Classical Heisenberg spins on the star lattice, with J₁, J₂, J₃ and J₅

The infinite star lattice has sites (0,−5), (−5,0), (5,0), (3,1), (1,3), (0,5), repeated with periods (4,4) and (−4,8), with metric R² = x² + xy + y². Each site has a classical unit vector S in three dimensions, and H = Σ J Sᵢ·Sⱼ, counting each pair once, with couplings labelled by symmetry class.

class | R² | example | pairs per site
1 | 3 | (5,0) to (3,1) | 1
2 | 4 | (3,1) to (1,3) | 1/2
3 | 13 | (5,0) to (1,3) | 2
5 | 27 | (7,0) to (1,3) | 1

Bound the ground-state energy per site, E₀, for (J₁, J₂, J₃, J₅) = (20, 15, −3, −1), (5, 3, −1, 2), (−20, −12, −3, 2) and (12, 9, 3, 2).

The Luttinger–Tisza method relaxes |S| = 1 on every site to ⟨|S|²⟩ = 1 on average. The energy is then a quadratic form in Fourier modes, so E₀ ≥ min λ(k), where λ is the lowest eigenvalue of Λ = ½ Σ J e^(ik·r), summed over the separations r from one sublattice to another. Here k·r = ux + vy, and the sublattices are those of (1,3), (3,1), (0,5), (0,−5), (5,0) and (−5,0). The nonzero upper entries are
Λ₁₂ = (1/2)J₂ e^(i(2u−2v))
Λ₁₃ = (1/2)J₁ e^(i(−u+2v)) + (1/2)J₅ e^(i(3u−6v))
Λ₁₄ = (1/2)J₃(e^(i(3u−4v)) + e^(i(−u+4v)))
Λ₁₅ = (1/2)J₃(e^(i(4u−3v)) + e^(i(−4u+v)))
Λ₁₆ = (1/2)J₁ e^(i(−2u+v)) + (1/2)J₅ e^(i(6u−3v))
Λ₂₃ = (1/2)J₃(e^(i(u−4v)) + e^(i(−3u+4v)))
Λ₂₄ = (1/2)J₁ e^(i(u−2v)) + (1/2)J₅ e^(i(−3u+6v))
Λ₂₅ = (1/2)J₁ e^(i(2u−v)) + (1/2)J₅ e^(i(−6u+3v))
Λ₂₆ = (1/2)J₃(e^(i(4u−v)) + e^(i(−4u+3v)))
Λ₃₄ = (1/2)J₂ e^(2iv)
Λ₃₅ = (1/2)J₃(e^(i(u+3v)) + e^(i(−3u−v)))
Λ₃₆ = (1/2)J₁ e^(i(−u−v)) + (1/2)J₅ e^(i(3u+3v))
Λ₄₅ = (1/2)J₁ e^(i(u+v)) + (1/2)J₅ e^(i(−3u−3v))
Λ₄₆ = (1/2)J₃(e^(i(3u+v)) + e^(i(−u−3v)))
Λ₅₆ = (1/2)J₂ e^(2iu)

Symmetric points of the zone, with some exact eigenvalues, are:
k₁ = (0°, 0°): (J₂ − J₁ − 2J₃ − J₅)/2 (×2), (2J₁ − J₂ − 4J₃ + 2J₅)/2, (2J₃ − J₁ − J₂ − J₅)/2 (×2), (2J₁ + J₂ + 4J₃ + 2J₅)/2
k₂ = (30°, 0°): (J₂ − J₁ − 2J₃ − J₅)/2, (2J₃ − J₁ − J₂ − J₅)/2, and four more
k₃ = (30°, 15°): (J₂ − J₁ − 2J₃ − J₅)/2, (2J₃ − J₁ − J₂ − J₅)/2, and four more

For (20, 15, −3, −1), in terms of each class's mean C = ⟨Sᵢ·Sⱼ⟩, the energy per site is E = 20C₁ + (15/2)C₂ − 6C₃ − C₅ ≥ −69/2. A squared sum of the spins a, b, c, … of a cluster is never negative, and averaging it over the cluster's symmetry images constrains these means. Brackets give the classes of its pairs.
On the equilateral triangle a (4,−1), b (5,0), c (3,1) [all pairs in class 1], ⟨|a + b + c|²⟩ = 3 + 6C₁, so L₁ = 1 + 2C₁ ≥ 0.
On the equilateral triangle a (4,−3), b (7,0), c (1,3) [all pairs in class 5], ⟨|a + b + c|²⟩ = 3 + 6C₅, so L₂ = 1 + 2C₅ ≥ 0.
On a (5,0), b (7,0), c (3,1), d (1,3) [ac in class 1; ab, cd in 2; ad, bc in 3; bd in 5], ⟨|c + d − a − b|²⟩ = 4 − 2C₁ + 4C₂ − 4C₃ − 2C₅, so L₃ = 2 − C₁ + 2C₂ − 2C₃ − C₅ ≥ 0. So E + 20 = (23/2)L₁ + L₂ + 3L₃ + (3/2)(1 + C₂) ≥ 0.
In floating point, λ = −20, −20, −20 at the symmetric points. The least found is −20, at every k sampled.
Coplanar spins at azimuth k·r + φ on the site at r (one φ for each sublattice), with k = (0°, 0°), φ = (0°, 180°, 120°, −60°, 60°, −120°), all at polar angle 90° (as whenever none is given), have C = (−1/2, −1, 1/2, −1/2) and E = −20. So E₀ = −20. Relative to the size of the upper bound, the gaps were 73% (bonds) and 0 (squares). The lower bound used only ⟨|S|²⟩ = 1, so it holds for every mode. The uniform mode has eigenvalue 41/2, so at magnetization M, E ≥ −20 + (81/2)M², and a field h ≥ 81, which adds −hM, saturates the spins.

For (5, 3, −1, 2), E = 5C₁ + (3/2)C₂ − 2C₃ + 2C₅ ≥ −21/2.
On (4,−1), (7,0), (1,3) [ab, ac in 3; bc in 5], L₄ = ⟨|b + c − a|²⟩ = 3 − 4C₃ + 2C₅ ≥ 0. So E + 6 = (5/2)L₁ + (1/2)L₂ + (1/2)L₄ + (3/2)(1 + C₂) ≥ 0.
Here λ = −6, −6, −6 at the symmetric points. The least found is −6, at every k sampled.
Coplanar spins with k = (0°, 0°), φ = (0°, 180°, 120°, −60°, 60°, −120°) have C = (−1/2, −1, 1/2, −1/2) and E = −6. So E₀ = −6. The gaps were 75% (bonds) and 0 (squares).

For (−20, −12, −3, 2), E = −20C₁ − 6C₂ − 6C₃ + 2C₅ ≥ −34.
On the sites of L₄, ⟨|2a − b − c|²⟩ = 6 − 8C₃ + 2C₅, so L₅ = 3 − 4C₃ + C₅ ≥ 0.
On (5,0), (3,1), (1,3) [ab in 1; bc in 2; ac in 3], ⟨|2b − a − c|²⟩ = 6 − 4C₁ − 4C₂ + 2C₃, so L₆ = 3 − 2C₁ − 2C₂ + C₃ ≥ 0. So E + 30 = 2L₅ + 2L₆ + 16(1 − C₁) + 2(1 − C₂) ≥ 0.
Here λ = −30, −22.6246, −25.6469 at the symmetric points. The least found is −30, at k₁.
Collinear spins with k = (−30°, 30°), φ = (0°, 120°, −90°, −150°, −150°, −90°) have C = (1, 1, 1, 1) and E = −30. So E₀ = −30. The gaps were 13% (bonds) and 0 (squares).

For (12, 9, 3, 2), E = 12C₁ + (9/2)C₂ + 6C₃ + 2C₅ ≥ −49/2.
On a (4,−1), b (5,0), c (7,0), d (3,1), e (1,3) [ab, ad, bd in 1; bc, de in 2; ac, ae, be, cd in 3; ce in 5], L₇ = ⟨|a + 2b + c + 2d + e|²⟩ = 11 + 16C₁ + 8C₂ + 12C₃ + 2C₅ ≥ 0. So E + 17/2 = (3/2)L₁ + (1/4)L₂ + (3/16)L₄ + (9/16)L₇ ≥ 0.
Here λ = −17/2, −17/2, −17/2 at the symmetric points. The least found is −17/2, at every k sampled.
Coplanar spins with k = (0°, 0°), φ = (0°, 180°, −120°, 60°, −60°, 120°) have C = (−1/2, −1, 1/2, −1/2) and E = −17/2. So E₀ = −17/2. The gaps were 188% (bonds) and 0 (squares).